Cutting a C₂₀H₁₄ anion with four hexagons into fragments: lower bounds in the Hubbard model

The neutral parent is C₂₀H₁₄, with the SMILES C=C1C=CC2=C3C(=CC(=C)C4=CC=CC=C43)C=CC2=C1. Its 20 carbons, numbered in that order, have one π orbital each, and the 23 bonds are 1–2–…–10, 11–12–13–14–15–16, 17–18–19–20, 2–20, 5–19, 6–16, 7–17, 9–11 and 11–16. The Hamiltonian is H = −t Σ hᵢⱼ + U Σ nᵢ↑nᵢ↓, where hᵢⱼ = Σσ (c†ᵢσ cⱼσ + h.c.) hops along a bond. Here t = 1 and U = 6, so energies are in units of t.

We bound E₀, the lowest energy of this finite lattice model with 21 π electrons, using interacting pieces of at most six atoms.

Bounds are rounded outwards (lower ones down, upper ones up, after a tiny safety margin that can shift even round values). Gaps and percentages come from the printed numbers.

From above, the best determinant found gives −2.331 and a matrix-product state of bond dimension 300 gives E₀ ≤ −4.954, with a hopping energy of −18.1. For a lower bound, put xᵢ = nᵢ − 1 and qᵢ = xᵢ²/2. Since Σxᵢ = 1, the on-site terms equal 6Σqᵢ + 3, and any multiple μ(Σxᵢ − 1) can be subtracted. If H is cut into pieces, E₀ is at least the sum of their lowest eigenvalues, each taken over all electron numbers N and spins S (Anderson's bound).

Start with the bonds. Each term is shared equally among those of the 23 pieces that contain it. Here μ = 3, which leaves a constant of 6. Like pieces share a row.

piece | how many | N, S | energy ≥
−h₁₂ + 6q₁ + 2q₂ − 3x₁ − x₂ | 2 | 3, 1/2 | −1.001
−h₂₃ + 2q₂ + 3q₃ − x₂ − (3/2)x₃ | 10 | 2, 0 | −1.125
−h₃₄ + 3(q₃ + q₄) − (3/2)(x₃ + x₄) | 5 | 2, 0 or 3, 1/2 | −1.001
−h₅₆ + 2(q₅ + q₆) − (x₅ + x₆) | 6 | 2, 0 | −1.237

So E₀ ≥ 6 − 2×1.001 − 10×1.125 − 5×1.001 − 6×1.237 = −19.679. The pieces' ground states disagree: ⟨q₂⟩ is 0.122 in {2, 3} but 0.250 in {1, 2} (the trial state has 0.091). Moving a little of a term to the piece where it contributes the higher energy raises the sum.

The next table tunes the shares, then adds a free-electron piece that spans the whole graph (its minimum is −Σ|one-electron levels|), and then lets overlapping pieces trade terms Sᵢ·Sⱼ, xᵢxⱼ and longer hops that cancel in the sum. Each entry has its own tuned μ. A piece that lies inside a larger one is dropped. A linking piece is a bond that those rings miss, with its neighbours if that makes at most six.

pieces | how many | atoms in each | equal | tuned | free piece | trades | gap/hopping energy | seconds
bonds | 23 | 2 | −19.64 | −19.51 | −15.20 | −15.20 | 57% | 4.1
stars (an atom and its neighbours) | 18 | 3–4 | −9.52 | −7.91 | −7.91 | −7.85 | 16% | 7.3
connected triples | 34 | 3 | −11.47 | −10.32 | −10.27 | −10.06 | 28% | 14
hexagons with linking pieces | 6 | 4–6 | −8.44 | −7.84 | −7.80 | −7.68 | 15% | 19
connected sets of four | 57 | 4 | −10.98 | −7.56 | −7.56 | −7.31 | 13% | 160
bonds with all their neighbours | 21 | 4–6 | −9.01 | −6.92 | −6.92 | −6.68 | 9.5% | 100

For the bonds with all their neighbours, the three steps remove 52%, 0% and 6% of the equal shares' gap. The connected sets of four end above the hexagons with linking pieces, although the latter have up to six atoms.

Here is a whole certificate on the hexagons with linking pieces, with the shares from the column “tuned” rounded. Here μ = 1.8, which leaves a constant of 4.8. A piece's slack is its mean in the trial state less its bound.

piece | copies | N, S | energy ≥ | slack
−h₁₂ − 0.6h₂₃ − 0.4h₂,₂₀ + 6q₁ + 4.3q₂ + 1.4q₃ + 0.6q₂₀ − 1.8x₁ − 1.2x₂ − 0.5x₃ − 0.2x₂₀ | 1 | 4, 1 | −1.003 | 0.169
−0.4(h₂₃ + h₅,₁₉) − 0.6h₂,₂₀ − (h₃₄ + h₄₅ + h₁₉,₂₀) + 1.7q₂ + 4.6q₃ + 6q₄ + 2.5q₅ + 3.1q₁₉ + 5.4q₂₀ − 0.6(x₂ + x₅) − 1.3x₃ − 1.8x₄ − 0.8x₁₉ − 1.6x₂₀ | 1 | 7, 1/2 | −2.414 | 0.535
−(h₅₆ + h₇,₁₇ + h₁₇,₁₈ + h₁₈,₁₉) − 0.6h₅,₁₉ − 0.5h₆₇ + 3.5q₅ + 2.9(q₆ + q₇ + q₁₉) + 6(q₁₇ + q₁₈) − 1.2x₅ − 1.1x₆ − (x₇ + x₁₉) − 1.8(x₁₇ + x₁₈) | 1 | 6, 0 | −3.007 | 0.856
−0.5h₆₇ − (h₆,₁₆ + h₇₈) − 0.6h₈₉ − 0.3h₉,₁₁ − 0.4h₁₁,₁₆ + 3.1(q₆ + q₇) + 5.4q₈ + 1.4q₉ + 1.3q₁₁ + 3.3q₁₆ − 0.7x₆ − 0.8(x₇ + x₁₆) − 1.6x₈ − 0.5x₉ − 0.4x₁₁ | 1 | 6, 0 | −2.350 | 0.864
−0.4h₈₉ − h₉,₁₀ − 0.7h₉,₁₁ + 0.6q₈ + 4.6q₉ + 6q₁₀ + 1.3q₁₁ − 0.2x₈ − 1.3x₉ − 1.8x₁₀ − 0.4x₁₁ | 1 | 4, 1 | −1.079 | 0.213
−(h₁₁,₁₂ + h₁₂,₁₃ + h₁₃,₁₄ + h₁₄,₁₅ + h₁₅,₁₆) − 0.6h₁₁,₁₆ + 3.4q₁₁ + 6(q₁₂ + q₁₃ + q₁₄ + q₁₅) + 2.7q₁₆ − (x₁₁ + x₁₆) − 1.8(x₁₂ + x₁₃ + x₁₄ + x₁₅) | 1 | 6, 0 | −2.819 | 0.281

So E₀ ≥ 4.8 − 1.003 − 2.414 − 3.007 − 2.350 − 1.079 − 2.819 = −7.872. The slacks add up to 2.918, which is this certificate's gap, and 30% of that lies in the piece on {6, 7, 8, 9, 11, 16}. The best entry in the table of all the cuts gives −6.68 ≤ E₀ ≤ −4.954.